Relaxation rate of a kinetically constrained three-state chain

In equilibrium the sites of an infinite chain independently hold 0, 1 or 2, with probabilities 1/4, 1/2 and 1/4. Site i is redrawn at rate 1 in the surroundings 1·0, 1·1, 2·1 and at rate 2 in the surroundings 0·1, 1·2 (the dot is site i), and is frozen otherwise. Bound the generator's gap Δ.

All bounds are rounded outwards (lower ones down, upper ones up). The percentage width comes from the printed bounds.

Minus the generator is H = Σhᵢ, where hᵢ = g(1 − average over site i), and the rate g depends on the context, which is written with a dot for that site. A site with 1 on its right is always mobile, so that string can spread to free any site, and only constants are invariant.

On 2 free sites (in parentheses) between fixed ones, the slowest blocks of H are
0(00,01,02,10,11,12,20,21,22)1 (and 1 more with this spectrum): [[6,−4,−2,0,0,0,0,0,0], [−2,10,−2,0,−4,0,0,−2,0], [−2,−4,6,0,0,0,0,0,0], [0,0,0,3,−2,−1,0,0,0], [0,−2,0,−1,6,−1,0,−2,0], [0,0,0,−1,−2,3,0,0,0], [0,0,0,0,0,0,3,−2,−1], [0,−2,0,0,−4,0,−1,8,−1], [0,0,0,0,0,0,−1,−2,3]]/4, characteristic polynomial x(2x − 1)(x − 1)²(x − 2)(x² − 3x + 1)(2x² − 9x + 8), eigenvalues 0, (3 − √5)/2, 1/2, 1 (×2), (9 − √17)/4, …
1(00,01,02,10,11,12,20,21,22)0 (and 1 more with this spectrum): [[3,0,0,−2,0,0,−1,0,0], [0,3,0,0,−2,0,0,−1,0], [0,0,6,0,0,−4,0,0,−2], [−1,0,0,5,−2,−1,−1,0,0], [0,−1,0,−1,4,−1,0,−1,0], [0,0,−2,−1,−2,7,0,0,−2], [−1,0,0,−2,0,0,3,0,0], [0,−1,0,0,−2,0,0,3,0], [0,0,−2,0,0,−4,0,0,6]]/4, characteristic polynomial x(x − 1)²(x − 2)(2x² − 4x + 1)(8x³ − 32x² + 33x − 8), eigenvalues 0, (2 − √2)/2, 0.352, 1 (×2), 1.13, …

Upper bounds. A test function Σₓe^(ikx)uₓ gives Δ ≤ f/S, its Dirichlet form over its variance, per site. Below, [w] is 1 where the string w occurs and 0 elsewhere. For u = [20] at k = π, f sums probability × rate × |change|² over one direction of each move that contributes: 1(2→0)0 1/32 × 1/4 × 1; 1(2→1)0 1/32 × 1/2 × 1; 2(1→0)1 1/16 × 1/4 × 1; 2(2→0)1 1/32 × 1/4 × 1. S is the Fourier sum of the covariances at all distances. The best few distinct bounds from each length of string, with k the best multiple of π/2 or π/3 for each u:
u | mean | covariance at distance 0, 1, … | k | S | f | Δ ≤
[0] | 1/4 | 3/16 | 0 | 3/16 | 3/16 | 1
[00] | 1/16 | 15/256, 3/256 | 0 | 21/256 | 9/128 | 6/7
[20] | 1/16 | 15/256, −1/256 | π | 17/256 | 3/64 | 12/17
[000] | 1/64 | 63/4096, 15/4096, 3/4096 | 0 | 99/4096 | 9/512 | 8/11
[020] | 1/64 | 63/4096, −1/4096, 3/4096 | π | 71/4096 | 9/512 | 72/71
Optimizing u on 1, 2, 3, 4, 5 sites (2, 6, 18, 54, 162 parameters, 0.1 s) gives Δ ≤ 1, 0.480, 0.296, 0.230, 0.194 at k = 0.

Lower bounds. Let εₘ be the least nonzero level of m consecutive terms with the worst fixed boundary. Terms more than 1 apart commute, so their products are ≥ 0, and ‖h‖ ≤ 2. Squaring the block and adding its translates, as Knabe did, then gives Δ ≥ (mεₘ − 2)/(m − 1), which no length below makes positive. More flexibly, a semidefinite program makes Σᵢⱼhᵢhⱼ/(m − |i − j|) − γΣhᵢ/m + Y⊗1 − 1⊗Y ≥ 0 on the block, where Y acts on the excited states of m − 1 terms, within each class of strings that they connect. Over all translates Y cancels and only distant products are missing, so H² ≥ γH and Δ ≥ γ.
m | largest matrix | εₘ ≥ | that boundary | unknowns in Y | γ | seconds
2 | 9 | 0.2928 | 1…0 | 15 | fails (≈ −0.54) | 0.03
3 | 27 | 0.1624 | 1…0 | 220 | fails (≈ −0.021) | 0.1
4 | 81 | 0.1180 | 1…0 | 2439 | 0.0376 | 6
5 | 243 | 0.0967 | 1…0 | – | not run | 0.2

What mattered at m = 4. Each version of that inequality is limited by a worst block state (uncertified), whose products at distance 0, 1, … add up to about the best γ, in units of its energy. With Y = 0 it has 15, 35, 35, 15% of its energy on successive terms (averaged over degenerate states), whereas Y forces equal shares.
version | % of its energy in the leading contexts | products by distance | γ
Y = 0 | 0·1: 39.0, 1·2: 39.0, 1·0: 7.6, 2·1: 7.6, the rest: 6.8 | 1.781, −2.196, 0.165, 0.011 | none
no products beyond distance 1 | 0·1: 31, 1·2: 31, 1·1: 18, 1·0: 10, the rest: 10 | 1.611, −1.805 | none
full | 1·0: 31, 2·1: 31, 0·1: 14, 1·2: 14, the rest: 10 | 1.2831, −1.3216, 0.0707, 0.0054 | 0.0376

So 0.0376 ≤ Δ ≤ 0.194, a width of 81% of the upper bound.